A ground-state bootstrap for a spin-½ chain with XXZ, ZXX and YXY terms

Each site n ∈ ℤ has a spin ½, with Pauli matrices Xₙ, Yₙ, Zₙ, and

H = Σₙ [−XₙXₙ₊₁Zₙ₊₂ − ZₙXₙ₊₁Xₙ₊₂ + 1.5 YₙXₙ₊₁Yₙ₊₂].

Without a trial state, bound ⟨XₙXₙ₊₁⟩ and the energy per site, e, in every translation-invariant ground state.

Bounds are rounded outwards (lower ones down, upper ones up). Widths and percentages come from the printed bounds.

A ground state is stationary and no local operator A can lower its energy, so ⟨[H, A]⟩ = 0 and ⟨A†[H, A]⟩ ≥ 0. Here

[H, Xₙ] = 2i(−Xₙ₋₂Xₙ₋₁Yₙ − 1.5Yₙ₋₂Xₙ₋₁Zₙ − YₙXₙ₊₁Xₙ₊₂ − 1.5ZₙXₙ₊₁Yₙ₊₂),
[H, Yₙ] = 2i(Xₙ₋₂Xₙ₋₁Xₙ − Zₙ₋₂Xₙ₋₁Zₙ − Xₙ₋₁ZₙZₙ₊₁ + 1.5Yₙ₋₁ZₙYₙ₊₁ − Zₙ₋₁ZₙXₙ₊₁ + XₙXₙ₊₁Xₙ₊₂ − ZₙXₙ₊₁Zₙ₊₂),
[H, Zₙ] = 2i(1.5Yₙ₋₂Xₙ₋₁Xₙ + Zₙ₋₂Xₙ₋₁Yₙ + Xₙ₋₁YₙZₙ₊₁ − 1.5Yₙ₋₁YₙYₙ₊₁ + Zₙ₋₁YₙXₙ₊₁ + 1.5XₙXₙ₊₁Yₙ₊₂ + YₙXₙ₊₁Zₙ₊₂).

A semidefinite program over locally translation-invariant density matrices on four spins gives only ⟨XₙXₙ₊₁⟩ ≥ −1. Each line adds one equation, or the real part of one inequality, rescaled and with its strings translated to the origin. It was picked for its gain and brevity, from up to 12 violated ones tried at that step. Its value at the previous optimum and the program's new bound follow.
- A = X₁Y₂: ⟨2Z₁Z₂ − 2X₁X₃ + 2Z₁Z₃ − 2X₁X₂X₃X₄ + 2X₁X₂Y₃Y₄ + 2X₁Z₂X₃Z₄ + 3Y₁X₂Z₃Y₄⟩ = 0 (was −4.00), and now ⟨XₙXₙ₊₁⟩ ≥ −0.775.
- A = 2X₁ − 2iY₁ − X₁Z₂: ⟨32X₁X₂ + 38X₁X₂Z₃ − 45Y₁X₂Y₃ + 12Y₁Y₂X₃ + 8Y₁Y₂Z₃ + 34Z₁X₂X₃ + 8Z₁Y₂Y₃ − 8X₁X₂Z₄ − 8X₁X₂Z₃Z₄ + 12Y₁X₂Y₃Z₄⟩ ≥ 0 (was −28.12), and now ⟨XₙXₙ₊₁⟩ ≥ −0.743.
- A = Y₁: ⟨4X₁X₂X₃ − 2X₁Z₂Z₃ + 3Y₁Z₂Y₃ − 4Z₁X₂Z₃ − 2Z₁Z₂X₃⟩ = 0 (was 1.77), and now ⟨XₙXₙ₊₁⟩ ≥ −0.724.
- A = Y₁X₂: ⟨2Z₁Z₂ − 2X₁X₃ + 2Z₁Z₃ − 2X₁X₂X₃X₄ + 2Y₁Y₂X₃X₄ + 3Y₁Z₂X₃Y₄ + 2Z₁X₂Z₃X₄⟩ = 0 (was −1.02), and now ⟨XₙXₙ₊₁⟩ ≥ −0.716.

Starting afresh from ⟨XₙXₙ₊₁⟩ ≤ 1:
- A = X₁Y₂: ⟨2Z₁Z₂ − 2X₁X₃ + 2Z₁Z₃ − 2X₁X₂X₃X₄ + 2X₁X₂Y₃Y₄ + 2X₁Z₂X₃Z₄ + 3Y₁X₂Z₃Y₄⟩ = 0 (was −4.00), and now ⟨XₙXₙ₊₁⟩ ≤ 0.780.
- A = X₁ + 2X₂ + 2iY₂: ⟨16X₁X₂ − 2Z₁Z₂ + 2X₁X₃ − 2Z₁Z₃ − 17X₁X₂Z₃ + 21Y₁X₂Y₃ − 17Z₁X₂X₃ + 2X₁X₂X₃X₄ + 2X₁X₂Y₃Y₄ − 2X₁Z₂X₃Z₄ + 3Y₁X₂Z₃Y₄⟩ ≤ 0 (was 15.14), and now ⟨XₙXₙ₊₁⟩ ≤ 0.726.
- A = Z₁Y₂: ⟨3Y₁Y₂ + 2Z₁X₂ − 3Y₁X₂X₃Y₄ − 2Z₁X₂X₃X₄ − 2Z₁X₂Y₃Y₄ + 2Z₁Z₂X₃Z₄⟩ = 0 (was −1.61), and now ⟨XₙXₙ₊₁⟩ ≤ 0.708.
- A = Y₁X₂: ⟨2Z₁Z₂ − 2X₁X₃ + 2Z₁Z₃ − 2X₁X₂X₃X₄ + 2Y₁Y₂X₃X₄ + 3Y₁Z₂X₃Y₄ + 2Z₁X₂Z₃X₄⟩ = 0 (was −0.75), and now ⟨XₙXₙ₊₁⟩ ≤ 0.705.

Starting afresh from e ≤ 2.277:
- A = 2Z₂ + X₁Z₂: ⟨8X₁Z₂ − 12Y₁Y₃ + 8Z₁X₃ + 22X₁X₂Z₃ − 45Y₁X₂Y₃ + 18Z₁X₂X₃ + 8X₁X₂X₃Z₄ − 12X₁Y₂X₃Y₄⟩ ≥ 0 (was −76.43), and now e ≤ 0.801.
- A = 2Z₂ − X₁Z₂: ⟨8X₁Z₂ − 12Y₁Y₃ + 8Z₁X₃ − 22X₁X₂Z₃ + 45Y₁X₂Y₃ − 18Z₁X₂X₃ + 8X₁X₂X₃Z₄ − 12X₁Y₂X₃Y₄⟩ ≤ 0 (was 40.42), and now e ≤ 0.420.
- A = 3Y₂ − X₁Y₂: ⟨6X₁Z₂ + 6X₁Z₃ + 6Z₁X₃ − 31X₁X₂Z₃ + 15Y₁X₂Y₃ − 29Z₁X₂X₃ + 6X₁X₂X₃Z₄ + 6X₁Z₂X₃X₄⟩ ≤ 0 (was 40.56), and now e ≤ 0.159.

The state may be averaged over complex conjugation and over the Pauli strings that commute with H, which settles many equations. With the remaining ones that fit the window (for single strings A within it), and the inequalities of all A on k adjacent spins, the bounds are as follows. Widths are those of e, relative to the estimate |e| ≈ 1.74018 from the trial state below.

spins | k | equations | ⟨XₙXₙ₊₁⟩ | e | width / |e| | time
3 | 1 | 1 | −0.876 to 0.872 | −2.703 to 0.001 | 155% | 0.04 s
4 | 2 | 5 | −0.671 to 0.666 | −2.277 to 0.001 | 131% | 0.08 s
5 | 3 | 22 | −0.499 to 0.496 | −1.9287 to −0.768 | 67% | 1 s
6 | 3 | 92 | −0.451 to 0.462 | −1.909 to −0.777 | 65% | 19 s

A matrix-product state of bond dimension 32 has ⟨XₙXₙ₊₁⟩ = 0.0672 and proves e ≤ −1.74018. On five spins:

conditions | ⟨XₙXₙ₊₁⟩
equations only | −0.636 to 0.664
equations, k = 1 | −0.608 to 0.657
equations, k = 2 | −0.597 to 0.636
equations, k = 3 | −0.499 to 0.496
e ≤ −1.74018 only | −0.317 to 0.383
equations, k = 3, e ≤ −1.74018 | −0.219 to 0.248

The interval from commutators, of width 0.995, is 1.4 times wider than the one from the trial energy, of width 0.700. On five spins positivity alone gives e ≥ −1.9320, and commutators raise that to −1.9287, closing about 2% of its gap to −1.74018. Without a trial state, the best bounds are −0.451 ≤ ⟨XₙXₙ₊₁⟩ ≤ 0.462 and −1.909 ≤ e ≤ −0.777. They come from the first table's row for six spins. The programs' certificates are not printed.